The lowest ³Pᵉ level of Ar¹⁴⁺, by a homotopy in the repulsion

Ar¹⁴⁺ has four electrons around a clamped point nucleus of charge Z = 18. In the continuum, H = Σᵢ(pᵢ²/2 − 18/rᵢ) + Σᵢ<ⱼ 1/rᵢⱼ hartree. The sector ³Pᵉ has spin 1, L = 1 and even parity, with multiplets at E₁ ≤ E₂ ≤ …. Enclose E₁, starting from the fact that E₄ and the levels below it are at least what they would be without repulsion.

Bounds on energies are rounded outwards (lower ones down, upper ones up), with the limit on Z rounded down. Gaps and distances come from the printed numbers.

In lengths 1/Z, H/Z² = H₀ + λV, where H₀ is hydrogenic, V is the repulsion and λ = 1/Z. As V ≥ 0, each level eₖ(λ) rises with λ, so a lower bound proved at one λ holds at all larger ones. Near λ = 0:
k | configuration | eₖ(0) | slope
1 | 1s²2p² | −5/4 ≥ −1.25000 | 1.7261
2 | 1s²2p3p | −85/72 ≥ −1.18056 | 1.4031
3 | 1s²2p4p | −37/32 ≥ −1.15625 | 1.2706
4 | 1s²2p5p | −229/200 ≥ −1.14500 | 1.2082

Temple's inequality needs a lower bound on e₂ above the trial energy. To first order, e₁ passes e₂(0) at Z = 1.7261/0.06944 = 24.9. So we start higher, from ρ = e₄(0), and raise λ, if there's room, until the level beneath has nearly reached ρ. The Lehmann–Goerisch method, in ball arithmetic, then bounds all levels under ρ from below, and the best bound so far on the top one is the next ρ. The trial functions are sums of Gaussians exp(−Σ aᵢⱼ rᵢ·rⱼ) times one component of u × v, with u and v linear in the rᵢ, projected on ³Pᵉ.

1. λ = 0.00688, with ρ = −1.14500 ≤ e₄. First order would put e₃ at −1.1475. With 320 Gaussians (290 s) the Ritz values are −1.23818, −1.17094 and −1.14754, and the lower bounds −1.23821, −1.17108 and −1.14943. The top Ritz value is 0.00254 below ρ, and the new bound on e₃ is 0.00189 below that.
2. λ = 0.0211, with ρ = −1.14943 ≤ e₃. First order would put e₂ at −1.1510. With 280 Gaussians (210 s) the Ritz values are −1.21412 and −1.15136, and the lower bounds −1.21415 and −1.15272. The top Ritz value is 0.00193 below ρ, and the new bound on e₂ is 0.00136 below that.

So E₂ ≥ −1.15272Z² for every Z ≤ 47.3. The chain has kept 78% of the distance from e₂(0) to e₄(0). With this ρ, one vector of 240 Gaussians, reoptimized for each Z, gives the following, where gaps are relative to the upper bound's rise above e₁(0).
Z | e₁ ≤ | distance below ρ | e₁ ≥ | gap
17 (Cl¹³⁺) | −1.152723 | 0.000003 | −1.288193 | 139%
18 (Ar¹⁴⁺) | −1.157901 | 0.005181 | −1.158050 | 0.16%
19 (K¹⁵⁺) | −1.162557 | 0.009837 | −1.162632 | 0.086%
21 (Sc¹⁷⁺) | −1.170588 | 0.017868 | −1.170627 | 0.049%

For Z = 18, multiplying by 324 gives −375.2082 ≤ E₁ ≤ −375.1599 and E₂ − E₁ ≥ 1.6. The bare e₂(0) would have been 0.023 too low. No such chain can start above H₀'s continuum, which is no higher than −9/8 in this sector. To first order e₁ gets there at Z = 14.